Cutting a C₂₁H₁₅ radical with four hexagons into fragments: lower bounds in the Hubbard model

The molecule is C₂₁H₁₅, with the SMILES [CH2]c1cccc2cc3cc(C=C)c4ccccc4c3cc12. Its 21 carbons, numbered in that order, have one π orbital each, and the 24 bonds are 1–2–…–12, 13–14–…–21, 2–21, 6–21, 8–19, 10–13 and 13–18. The Hamiltonian is H = −t Σ hᵢⱼ + U Σ nᵢ↑nᵢ↓, where hᵢⱼ = Σσ (c†ᵢσ cⱼσ + h.c.) hops along a bond. Here t = 1 and U = 6, so energies are in units of t.

We bound E₀, the lowest energy of this finite lattice model with 21 π electrons, using interacting pieces of at most six atoms.

Bounds are rounded outwards (lower ones down, upper ones up, after a tiny safety margin that can shift even round values). Gaps and percentages come from the printed numbers.

From above, the best determinant found gives −7.695 and a matrix-product state of bond dimension 300 gives E₀ ≤ −9.710, with a hopping energy of −18.0. For a lower bound, put xᵢ = nᵢ − 1 and qᵢ = xᵢ²/2. Since Σxᵢ = 0, the on-site terms equal 6Σqᵢ. If H is cut into pieces, E₀ is at least the sum of their lowest eigenvalues, each taken over all electron numbers N and spins S (Anderson's bound).

Start with the bonds. Each term is shared equally among those of the 24 pieces that contain it. Like pieces share a row.

piece | how many | N, S | energy ≥
−h₁₂ + 6q₁ + 2q₂ | 1 | 2, 0 | −0.8285
−h₂₃ + 2q₂ + 3q₃ | 11 | 2, 0 | −1.1085
−h₂,₂₁ + 2(q₂ + q₂₁) | 6 | 2, 0 | −1.2361
−h₃₄ + 3(q₃ + q₄) | 5 | 2, 0 | −1.0001
−h₁₁,₁₂ + 3q₁₁ + 6q₁₂ | 1 | 2, 0 | −0.7604

So E₀ ≥ −0.8285 − 11×1.1085 − 6×1.2361 − 5×1.0001 − 0.7604 = −26.1995. The pieces' ground states disagree: ⟨q₂⟩ is 0.073 in {1, 2} but 0.138 in {2, 21} (the trial state has 0.076). Moving a little of a term to the piece where it contributes the higher energy raises the sum.

The next table tunes the shares, then adds a free-electron piece that spans the whole graph (its minimum is −Σ|one-electron levels|), and then lets overlapping pieces trade terms Sᵢ·Sⱼ, xᵢxⱼ and longer hops that cancel in the sum. A piece that lies inside a larger one is dropped. A linking piece is a bond that those rings miss, with its neighbours if that makes at most six.

pieces | how many | atoms in each | equal | tuned | free piece | trades | gap/hopping energy | seconds
bonds | 24 | 2 | −26.20 | −25.92 | −21.41 | −21.41 | 65% | 4.8
stars (an atom and its neighbours) | 19 | 3–4 | −14.90 | −12.19 | −12.19 | −12.09 | 13% | 7.5
connected triples | 35 | 3 | −16.75 | −14.59 | −14.59 | −14.51 | 27% | 10
hexagons with linking pieces | 6 | 4–6 | −13.07 | −12.42 | −12.42 | −12.30 | 14% | 14
connected sets of four | 59 | 4 | −16.36 | −11.90 | −11.90 | −11.51 | 10% | 120
bonds with all their neighbours | 22 | 4–6 | −14.35 | −11.31 | −11.31 | −11.00 | 7.2% | 77

For the bonds with all their neighbours, the three steps remove 66%, 0% and 7% of the equal shares' gap. The stars end above the hexagons with linking pieces, although the latter have up to six atoms.

Here is a whole certificate on the stars, with the shares from the column “tuned” rounded. A piece's slack is its mean in the trial state less its bound.

piece | copies | N, S | energy ≥ | slack
−h₁₂ − 0.6h₂₃ − 0.5h₂,₂₁ + 6q₁ + 6.1q₂ + 0.6q₃ − 0.1q₂₁ | 1 | 4, 1 | −0.929 | 0.089
−0.4(h₂₃ + h₃₄) − 0.1q₂ + 4.5q₃ + 0.6q₄ | 1 | 3, 1/2 | −0.418 | 0.110
−0.5(h₂,₂₁ + h₆,₂₁) − 0.7h₂₀,₂₁ + 1.5q₂₀ + 5.9q₂₁ | 1 | tie, 3 to 5 electrons | −0.849 | 0.207
−0.6(h₃₄ + h₄₅) + 0.9q₃ + 4.8q₄ + 0.7q₅ | 1 | 3, 1/2 | −0.712 | 0.128
−0.4(h₄₅ + h₅₆) + 0.6q₄ + 4.5q₅ − 0.1q₆ | 1 | 3, 1/2 | −0.418 | 0.110
−0.6h₅₆ − 0.8h₆₇ − 0.5h₆,₂₁ + 0.8q₅ + 5.9q₆ + 1.7q₇ − 0.1q₂₁ | 1 | 4, 1 | −0.966 | 0.218
−0.2(h₆₇ + h₇₈) + 0.2q₆ + 2.7q₇ | 1 | 3, 1/2 | −0.185 | 0.061
−0.8h₇₈ − 0.7h₈₉ − 0.5h₈,₁₉ + 1.6q₇ + 6.1q₈ + 1.3q₉ − 0.1q₁₉ | 1 | 4, 1 | −1.007 | 0.237
−0.3(h₈₉ + h₉,₁₀) − 0.1q₈ + 3.1q₉ + 0.4q₁₀ | 1 | 3, 1/2 | −0.341 | 0.092
−0.5(h₈,₁₉ + h₁₈,₁₉) − 0.7h₁₉,₂₀ + 0.1q₁₈ + 6.1q₁₉ + 1.5q₂₀ | 1 | 4, 1 | −0.823 | 0.209
−0.7h₉,₁₀ − 0.4h₁₀,₁₁ − 0.5h₁₀,₁₃ + 1.6q₉ + 5.7q₁₀ + 0.2q₁₁ − 0.1q₁₃ | 1 | 4, 1 | −0.779 | 0.170
−0.6h₁₀,₁₁ − h₁₁,₁₂ − 0.1q₁₀ + 5.8q₁₁ + 6q₁₂ | 1 | 3, 1/2 | −0.810 | 0.028
−0.5(h₁₀,₁₃ + h₁₃,₁₈) − 0.7h₁₃,₁₄ + 6.2q₁₃ + 1.2q₁₄ | 1 | tie, 3 to 5 electrons | −0.843 | 0.210
−0.3h₁₃,₁₄ − 0.4h₁₄,₁₅ − 0.1q₁₃ + 3.5q₁₄ + 0.7q₁₅ | 1 | 2, 0 or 4, 0 | −0.399 | 0.088
−0.5(h₁₃,₁₈ + h₁₈,₁₉) − 0.7h₁₇,₁₈ + 1.2q₁₇ + 6q₁₈ | 1 | tie, 3 to 5 electrons | −0.861 | 0.213
−0.6h₁₄,₁₅ − 0.5h₁₅,₁₆ + 1.3q₁₄ + 5.4q₁₅ − 0.1q₁₆ | 1 | 3, 1/2 | −0.591 | 0.105
−0.5h₁₅,₁₆ − 0.6h₁₆,₁₇ − 0.1q₁₅ + 5.4q₁₆ + 1.2q₁₇ | 1 | 3, 1/2 | −0.598 | 0.106
−0.4h₁₆,₁₇ − 0.3h₁₇,₁₈ + 0.7q₁₆ + 3.6q₁₇ − 0.1q₁₈ | 1 | 2, 0 or 4, 0 | −0.392 | 0.088
−0.3(h₁₉,₂₀ + h₂₀,₂₁) + 3q₂₀ + 0.3q₂₁ | 1 | 3, 1/2 | −0.348 | 0.090

So E₀ ≥ −0.929 − 0.418 − 0.849 − 0.712 − 0.418 − 0.966 − 0.185 − 1.007 − 0.341 − 0.823 − 0.779 − 0.810 − 0.843 − 0.399 − 0.861 − 0.591 − 0.598 − 0.392 − 0.348 = −12.269. The slacks add up to 2.559, which is this certificate's gap, and 9% of that lies in the piece on {7, 8, 9, 19}. The best entry in the table of all the cuts gives −11.00 ≤ E₀ ≤ −9.710.